Boundary terms in a cluster bound for the spinless model with two repulsions on the honeycomb lattice with second-neighbour bonds at n = 1/2

Spinless fermions move on an infinite two-dimensional lattice with sites A and B in each cell. Each cell's bonds, with the far end's cell offset in brackets, are of three types:
  α (first neighbours): A–B, B–A(1,0), B–A(0,1), with t = 1, V = 6
  β (second neighbours): A–A(1,0), B–B(1,0), A–A(0,1), B–B(0,1), A–A(1,−1), B–B(1,−1), with t = 0.5, V = 3
  γ (farther pairs): B–A(1,1), A–B(1,−1), B–A(1,−1), with t = 0, V = 4.5
Each site has twelve bonds.

  H = Σ_bonds [−t T_ij + V q_i q_j],

with T_ij = c†_i c_j + h.c. and q_i = n_i − ½. There are n = 1/2 fermions per site, or 1 per cell, and e is the ground-state energy per site.

Take the cluster A01 B01 A02 B10 A11 B11, with sites numbered 1 to 6 in that order. Sites are named by position, so B10 is site B of cell (1,0). Which equalities between the means of equivalent operators raise its lower bound on e most, once the weights of H's own terms are optimized?

Bounds are rounded outwards (lower ones down, upper ones up). Gaps and percentages come from the printed numbers.

Averaging a ground state over the lattice's symmetries keeps its energy and gives equivalent terms equal means. All sites are equivalent. So if a cluster operator h has the same total coefficient, for each type of term, as one cell of H − μ Σ q_i, then 2e = ⟨h⟩, which is at least the lowest level λ of h over all sectors of particle number. Each bound has its own best μ, and a cluster's means refer to a mixture of the lowest states of h with the right density. The cluster has the bonds α 12 23 25 45 56, β 13 15 24 26 35 46, γ 14 36. Equal weights give
  h = −0.6(T_12 + T_23 + T_25 + T_45 + T_56) − 0.5(T_13 + T_15 + T_24 + T_26 + T_35 + T_46) + 3.6(q_1 q_2 + q_2 q_3 + q_2 q_5 + q_4 q_5 + q_5 q_6) + 3(q_1 q_3 + q_1 q_5 + q_2 q_4 + q_2 q_6 + q_3 q_5 + q_4 q_6) + 6.75(q_1 q_4 + q_3 q_6) − μ[(1/3)(q_1 + q_2 + q_3 + q_4 + q_5 + q_6)],
and e ≥ −3.3652 at μ ≈ 0.00. The largest sector has 20 states. Some of the means that should agree are (uncertified)
  T_12 0.181, T_25 0.906;
  q_1 q_2 −0.013, q_2 q_5 −0.204;
  T_13 0.045, T_15 0.139;
  q_1 q_3 −0.221, q_1 q_5 −0.010;
  q_1 0.023, q_2 −0.045.
The optimized weights, at μ = 0, round to
  h = −2.49(T_12 + T_23 + T_45 + T_56)/4 − 0.51 T_25 − 1.54(T_13 + T_46)/2 − 1.46(T_15 + T_24 + T_26 + T_35)/4 + 15.02(q_1 q_2 + q_2 q_3 + q_4 q_5 + q_5 q_6)/4 + 2.98 q_2 q_5 + 0.52(q_1 q_3 + q_4 q_6)/2 + 17.48(q_1 q_5 + q_2 q_4 + q_2 q_6 + q_3 q_5)/4 + 13.5(q_1 q_4 + q_3 q_6)/2 + 0.78(q_1 + q_3 + q_4 + q_6)/4 − 0.78(q_2 + q_5)/2.
With 0, 1, 2, … fermions the lowest levels are about 12.37, 1.21, −5.19, −5.630, −3.77, 2.59, 12.37. The proved minimum gives e ≥ −5.6302/2 = −2.8151. A separate certificate, not shown, has less rounded coefficients, and its own minimum over all particle numbers gives −2.8149.

Upper bounds come from trial states. Uncorrelated sites, filled at random, have energy 0. A Hartree–Fock state (densities that differ by up to 0.90 on equivalent sites) gives e ≤ −1.8786. Separate strips holding 2/3 of the bonds, in matrix-product states of bond dimension 50, give e ≤ −1.5302. A gap is the distance from a lower bound to −1.8786, relative to the energy 1.8786 gained over the uncorrelated sites.

If operators F and G are equivalent in the lattice, a multiple of F − G may be added to h, and the best one forces ⟨F⟩ = ⟨G⟩. Below, operators are averaged over the permutations generated by (1 3)(4 6) and (1 4)(2 5)(3 6). For the three types of operator whose means disagree most, among simple ones on up to three orbitals, imposing just the most violated relation gives
  q_2 T_13 − q_2 T_15, with mean 0.067: e ≥ −2.7729;
  q_2 T_46 − q_1 T_35, with mean 0.047: e ≥ −2.7983;
  q_1 T_25 − q_2 T_45, with mean 0.039: e ≥ −2.7495.
Each step below makes such trials and keeps the best, reoptimizing all coefficients. An arrow is a translation, and ~ another symmetry.
step | F | G | their sites | ⟨F⟩, ⟨G⟩ before | both after | lower bound | its rise as a share of the starting gap
1 | q_1 T_25 | q_2 T_45 | A01 B01 A11 ~ B01 B10 A11 | 0.000, −0.039 | 0.000 | −2.7495 | 7.0%
2 | q_2 T_13 | q_2 T_15 | B01 A01 A02 ~ B01 A01 A11 | −0.031, −0.125 | −0.075 | −2.6965 | 5.7%
3 | q_1 T_25 | q_1 T_23 | A01 B01 A11 ~ A01 B01 A02 | 0.000, −0.046 | 0.000 | −2.6803 | 1.7%
4 | q_2 T_46 | q_1 T_35 | B01 B10 B11 ~ A01 A02 A11 | 0.006, −0.008 | −0.001 | −2.6800 | 0.03%

Optimizing the weights of H's terms imposes 5 relations and gives −2.8149. Whole families add to that:
family | more relations | lower bound | share of that gap closed
+ q_k T_ij | 4 | −2.6800 | 14%
+ the families on up to three orbitals together | 5 | −2.6800 | 14%
The single family's largest mismatch at the optimized weights is q_2 T_13 −0.019 against q_2 T_15 −0.086.
The family q_k q_i q_j, with one relation, gains next to nothing alone and has no row. The last row took <0.1 s from a warm start, and the four chosen relations reach 100% of its gain over their starting point.

The gap 0.8014 of the best bound splits among the terms of H by the difference of their uncertified means:
term | coefficient per site | mean in the bound | in the best trial state | part of the gap
T_ij on α bonds | −1.5 | 0.43862 | 0.24387 | 0.2921
q_i q_j on α bonds | 9 | −0.05640 | −0.21884 | −1.4620
T_ij on β bonds | −1.5 | 0.11509 | 0.00000 | 0.1726
q_i q_j on β bonds | 9 | −0.04040 | 0.20378 | 2.1976
q_i q_j on γ bonds | 6.75 | −0.14492 | −0.20404 | −0.3991
These approximate parts add up to 0.8012.

Result: −2.6800 ≤ e ≤ −1.8786, a gap of 43%. The lower bound comes from step 4, by a separate certificate that is not shown.